Classical spins with off-diagonal and single-ion terms on the kagome lattice, with J₁, Γ₁, J₃ and A

The infinite kagome lattice consists of the integer points (x, y) with x and y not both even, with metric R² = x² + xy + y². Each site has a classical unit vector S in three dimensions, and each pair of class 1 has the energy J₁ S·S′ − Γ₁ n_αn_β(S_αS′_β + S_βS′_α) and each pair of class 3 has the energy J₃ S·S′. For the separation (x, y) from S to S′, n is the shortest integer vector along (x + y, −x, −y), and α, β are the axes on which n is not zero. Each site adds A(S_x + S_y + S_z)².

class | R² | example | pairs per site
1 | 1 | (1,0) to (0,1) | 2
3 | 4 | (0,1) to (2,1), a site at its midpoint | 2

Bound the ground-state energy per site, E₀, for (J₁, Γ₁, J₃, A) = (2, 2, −1, 3), (4, −3, 2, 1), (−2, −3, 2, 3) and (1, −2, 1, −1).

Decimal bounds are rounded outwards (lower ones down, upper ones up). Gaps come from the printed bounds.

The Luttinger–Tisza method relaxes |S| = 1 on every site to ⟨|S|²⟩ = 1 on average. The energy is then a quadratic form in Fourier modes, so E₀ ≥ min λ(k), where λ is the lowest eigenvalue of Λ = ½ Σ M e^(ik·r), summed over the separations r from one sublattice to another, with M the matrix of a bond S·MS′ (and twice the single-ion matrix at r = 0). Here k·r = ux + vy, and the sublattices are those of (0,1), (1,0) and (1,1). The nonzero upper entries are
Λ(1x,1x) = Λ(1y,1y) = Λ(1z,1z) = J₃(cos 2u + cos(2u−2v)) + A
Λ(1x,1y) = Λ(1x,1z) = Λ(1y,1z) = Λ(2x,2y) = Λ(2x,2z) = Λ(2y,2z) = Λ(3x,3y) = Λ(3x,3z) = Λ(3y,3z) = A
Λ(1x,2x) = Λ(1y,2y) = Λ(1z,2z) = J₁ cos(u−v)
Λ(1x,3x) = Λ(1y,3y) = Λ(1z,3z) = J₁ cos u
Λ(1x,3y) = Λ(1y,3x) = Γ₁ cos u
Λ(1y,2z) = Λ(1z,2y) = Γ₁ cos(u−v)
Λ(2x,2x) = Λ(2y,2y) = Λ(2z,2z) = J₃(cos(2u−2v) + cos 2v) + A
Λ(2x,3x) = Λ(2y,3y) = Λ(2z,3z) = J₁ cos v
Λ(2x,3z) = Λ(2z,3x) = Γ₁ cos v
Λ(3x,3x) = Λ(3y,3y) = Λ(3z,3z) = J₃(cos 2u + cos 2v) + A

Symmetric points of the zone, with some exact eigenvalues, are:
k₁ = (0°, 0°): 2J₃ − J₁ − Γ₁, and eight more
k₂ = (90°, 0°): −2J₃ (×2), J₁ − Γ₁, Γ₁ − J₁, 3A − 2J₃, and four more
k₃ = (−60°, 60°): (J₁ + Γ₁ − 2J₃)/2, and eight more

For (2, 2, −1, 3), the largest singular value of M is 4 in class 1 and 1 in class 3, and the single-ion term is at least 0, so term by term E₀ ≥ −2·4 − 2·1 = −10.
In floating point, λ = −6, −2.7720, −0.5569 at the symmetric points. The least found is −6, at k₁. A grid of N steps along each reciprocal period misses at most B(2π/N)²/8, where B sums bounds on Λ's second derivatives in those phases. With B = 8, the grids N = 8, 64, 8192 (refined only where needed, in interval arithmetic) each have the least λ = −6, and so prove E₀ ≥ −6.62, −6.0097, −6.0001, in 0.2 s.
Coplanar spins with periods (2,0), (0,2), pointing along [−1,1,0] at (1,0); [1,0,−1] at (0,1); [0,−1,1] at (1,1), have energies per site, coupling by coupling, of (−2, −2, −2, 0) and E = −6. So −6.0001 ≤ E₀ ≤ −6. Relative to the size of the upper bound, the gaps were 67% (terms) and 0.0017% (Luttinger–Tisza, all from the grid and rounding).

For (4, −3, 2, 1), the largest singular value of M is 7 in class 1 and 2 in class 3, and the single-ion term is at least 0, so term by term E₀ ≥ −2·7 − 2·2 = −18.
Here λ = −5.1240, −7, −7.1459 at the symmetric points. The least found is −7.4529, at k = (−50.3°, 50.3°). With B = 15, the grids N = 8, 64, 8192 have the least λ = −7.4168, −7.4526, −7.452895, and so prove E₀ ≥ −8.6, −7.471, −7.4529, in 0.7 s. The eigenvector there would need |S|² = (0.88, 0.88, 1.24) on the sublattices.
Noncoplanar spins, optimized in the 9-site cell with periods (2,2), (−2,4) (directions not listed), have energies (−3.9246, −1.2594, −1.9457, 0.0054) and E ≤ −7.1243. So −7.4529 ≤ E₀ ≤ −7.1243. The gaps were 153% (terms) and 4.6% (Luttinger–Tisza).

For (−2, −3, 2, 3), the largest singular value of M is 5 in class 1 and 2 in class 3, and the single-ion term is at least 0, so term by term E₀ ≥ −2·5 − 2·2 = −14.
Here λ = 0.5505, −4, −9/2 at the symmetric points. The least found is −9/2, at k₃. With B = 13, the grids N = 8, 64, 8192 have the least λ = −4.3926, −4.4980, −4.5000, and so prove E₀ ≥ −5.40, −4.514, −4.5001, in 0.2 s.
Noncoplanar spins, optimized in the 36-site cell with periods (4,4), (−4,8) (directions not listed), have energies (−0.27526, −0.42985, −3.37269, 0.00233) and E ≤ −4.0754. So −4.5001 ≤ E₀ ≤ −4.0754. The gaps were 244% (terms) and 10% (Luttinger–Tisza).

For (1, −2, 1, −1), the largest singular value of M is 3 in class 1 and 1 in class 3, and the single-ion term is at least −3, so term by term E₀ ≥ −2·3 − 2·1 − 3 = −11.
Here λ = −3, −5, −4.3073 at the symmetric points. The least found is −5, at k₂. With B = 7, the grids N = 8, 64, 8192 each have the least λ = −5, and so prove E₀ ≥ −5.54, −5.0085, −5.0001, in 0.2 s.
Collinear spins with periods (4,0), (0,4), pointing along [−1,−1,−1] at (1,0), (0,1), (1,1), (3,0), (0,3), (3,3); [1,1,1] at (2,1), (1,2), (3,1), (1,3), (3,2), (2,3), have energies (0, 0, −2, −3) and E = −5. So −5.0001 ≤ E₀ ≤ −5. The gaps were 120% (terms) and 0.0020% (Luttinger–Tisza, all from the grid and rounding).